An electron and a repulsive charge in a hard sphere with an electric field and a magnetic field

In atomic units and without spin, H = ½(p + A)² + 1/r + 0.4z, with A = 0.2(−y, x, 0), in the continuum ball r < 3, with ψ = 0 at its wall. Enclose E, the lowest level with L_z = −2. Levels are counted within that sector.

Bounds are rounded outwards (lower ones and floors down, upper ones up). Gaps come from the printed numbers.

Split off U = 0.4z + 0.02(x² + y²), which is at least −1.2 in the ball. The rest, including 0.2L_z, separates, and local energies bound its first levels:
level | orbital | at least | with U = −1.2
1 | 3d | 1.982 | 0.782
2 | 4f | 2.814 | 1.614
3 | 5g | 3.797 | 2.597
4 | 4d | 4.867 | 3.667

Try f = r²(3 − r)Y(2, −2), where Y(ℓ, m) are normalized spherical harmonics with Condon–Shortley signs.
  zY(2, −2) = r[(√7/7)Y(3, −2)], and ⟨r⟩ = 21/10.
  (x² + y²)Y(2, −2) = r²[(6/7)Y(2, −2) − (2√3/21)Y(4, −2)], and ⟨r²⟩ = 252/55.
With ⟨½p²⟩ = 2 and ⟨1/r⟩ = 1/2, ⟨H⟩ ≈ 2 + 0.5 − 0.4 + 0.078545, so E ≤ 2.179, and the variance is 1.628. Temple's bound E ≥ ⟨H⟩ − variance/(ρ − ⟨H⟩) needs a floor ρ under level 2 but above ⟨H⟩, and 1.614 is too low.

To raise it, replace U by sU − 1.2(1 − s), so that every level rises with s. A floor ρ for one level then stays valid at larger s. There, each negative root of (H − ρ)v = μ(H − ρ)²v in a basis gives a floor ρ + 1/μ for one of the levels below (Lehmann). With 105 polynomials, and each s chosen beforehand from their Ritz values:
s | floor used | new floors, from level 1 | seconds, given the matrices
0.8 | 3.667 for level 4 | 1.727, 2.602, 3.597 | 0.005
1 | 3.597 for level 3 | 1.942, 2.842 | 0.004
With ρ = 2.842 as the floor for level 2, the single function f gives about 2.1785 − 1.628/0.6635, so E ≥ −0.3. Four orthogonal functions, each normalized, do better:
function | row of H | row of H² | coefficient
r²(3 − r)Y(2, −2) | 2.1785, 0.6315, 0.3236, 0 | 6.3745, 9.5326, 1.8130, 0.6776 | 30
r²(3 − r)(r − 21/10)Y(2, −2) | 0.6315, 5.6352, 0.1171, 0.2813 | 9.5326, 51.8818, 1.6029, 4.2354 | −6
r³(3 − r)Y(3, −2) | 0.3236, 0.1171, 3.1831, 1.2060 | 1.8130, 1.6029, 14.9217, 25.2011 | −5
r³(3 − r)(r − 9/4)Y(3, −2) | 0, 0.2813, 1.2060, 7.6646 | 0.6776, 4.2354, 25.2011, 108.4687 | 1
That mixture has ⟨H⟩ ≈ 1917.9297/962 ≈ 1.9937, ⟨H²⟩ ≈ 3944.6642/962 ≈ 4.1005 and variance 0.126, so 1.84 ≤ E ≤ 2.00.

Lehmann's lower bound is Temple's for the best mixture. Here it and Ritz's upper bound use polynomials in r, x, y and z that vanish at the wall, and Δ ≈ 0.900 is the distance to level 2.
degree | functions | Lehmann from 2.842 | Ritz | gap/Δ | seconds, given the matrices
3 | 1 | −0.3 | 2.2 | 2.8 | 0.003
4 | 3 | 1.84 | 2.00 | 0.18 | 0.003
5 | 6 | 1.922 | 1.947 | 0.028 | 0.003
6 | 10 | 1.9406 | 1.9427 | 0.0023 | 0.003
7 | 15 | 1.94215 | 1.94231 | 1.8e-4 | 0.003
9 | 28 | 1.9422809 | 1.9422826 | 1.9e-6 | 0.003
11 | 45 | 1.9422824984 | 1.9422825014 | 3.3e-9 | 0.004
The first floor, 1.614, is below E itself.

The best function has ⟨z⟩ ≈ −0.532 (f has 0) and ⟨x² + y²⟩ ≈ 3.35 (f has 3.93), and its largest weights are 0.8805 on Y(2, −2), 0.1137 on Y(3, −2), 0.0056 on Y(4, −2), 1.5e-4 on Y(5, −2) and 2.6e-6 on Y(6, −2) (uncertified).

Scaling the applied fields:
factor | steps in s | level 2's floor before | after | lower | upper
0.1 | 1 | 3.054 | 3.174 | 2.34248 | 2.34249
0.3 | 1 | 2.734 | 3.097 | 2.25914 | 2.25915
0.7 | 1 | 2.094 | 2.948 | 2.08271 | 2.08272
1 | 2 | 1.614 | 2.842 | 1.94228 | 1.94229
1.3 | 2 | 1.134 | 2.739 | 1.79547 | 1.79548